25 spin-polarized electrons in a two-dimensional parabolic dot

N = 25 spin-polarized electrons have H = Σ½(pᵢ² + rᵢ²) + ΣV(rᵢⱼ) on ℝ², in oscillator units, with V = 0.25/r for each of 300 pair distances r. The ratio of the oscillator length to the effective Bohr radius is thus 0.25. E is the ground-state energy.

Bounds are rounded outwards (lower ones down, upper ones up), and the constants in the tangent and Onsager bounds in the safe direction; a tiny safety margin can shift even round values. Gaps come from the printed numbers.

Filling shells gives 1 × 1 + 2 × 2 + 3 × 3 + 4 × 4 + 5 × 5 + 6 × 6 + 4 × 7 = 119 for V = 0, of which 118 is internal. Keeping fractions x of the internal kinetic energy and y of the trap leaves 118√(xy).

Tangent: convexity in r² gives 1/r ≥ 3/(2 × 3.3) − r²/(2 × 3.3³). Over 300 pairs that uses 25 × 0.25/3.3³ ≤ 0.173916 of the trap, so E ≥ 1 + 118√0.826084 + 112.5/3.3, at least 142.34.

Pairs: give them 0.01 of the kinetic energy and 0.19 of the trap, as 0.02p²/25 + 0.19r²/50 + 0.25/r each. Its levels are certified to be at least 0.1201 in odd states. So E ≥ 1 + 118√(0.99 × 0.81) + 300 × 0.1201 ≥ 142.69. Giving them everything, as Hall and Post do, yields 89.94.

Onsager: centre a countercharge 25 on the centre of mass, ρ = 0, with surface density ∝ √(4.2² − ρ²). In the plane its potential is at least 18.75π(1 − ρ²/35.28)/4.2, and its self-energy is 187.5π/4.2. Spreading each electron on a sphere of radius 4.2/√75 costs at most √75/4.2. As field energy is positive, ΣV + 0.198767 × ½Σρᵢ² ≥ 0.25 × (210.3745 − 51.5492) up to rounding, so E ≥ 1 + 118√0.801233 + 39.7063, at least 146.33.

From above, average the C(7, 4) determinants of least quanta at internal frequency Ω. By relative quanta q, with 1/r in units of √(πΩ/2):
q | pairs | ⟨1/r⟩ | product
1 | 2605/32 | 1/2 | 40.703
3 | 11255/128 | 3/8 | 32.974
5 | 2175/32 | 5/16 | 21.240
7 | 2625/64 | 35/128 | 11.215
9 | 285/16 | 63/256 | 4.384
11 | 495/128 | 231/1024 | 0.872
The sum is 111.388, so the energy is 1 + 59(Ω + 1/Ω) + 34.901√Ω, and Ω = 0.87 gives E ≤ 152.70.

Relative to the shift 152.70 − 119, the gaps are 31% for the tangent, 30% for pairs and 19% for Onsager, so 146.33 ≤ E ≤ 152.70.

For other N:
N | free | tangent point | tangent bound | radius | Onsager | Ω | upper
12 | 40 | 2.75 | 46.07 | 3.7 | 46.06 | 0.9 | 48.42
24 | 112 | 3.25 | 133.68 | 4.15 | 137.20 | 0.87 | 143.24
26 | 126 | 3.3 | 151.06 | 4.2 | 155.55 | 0.87 | 162.26
50 | 335 | 3.9 | 415.51 | 4.85 | 439.28 | 0.84 | 455.06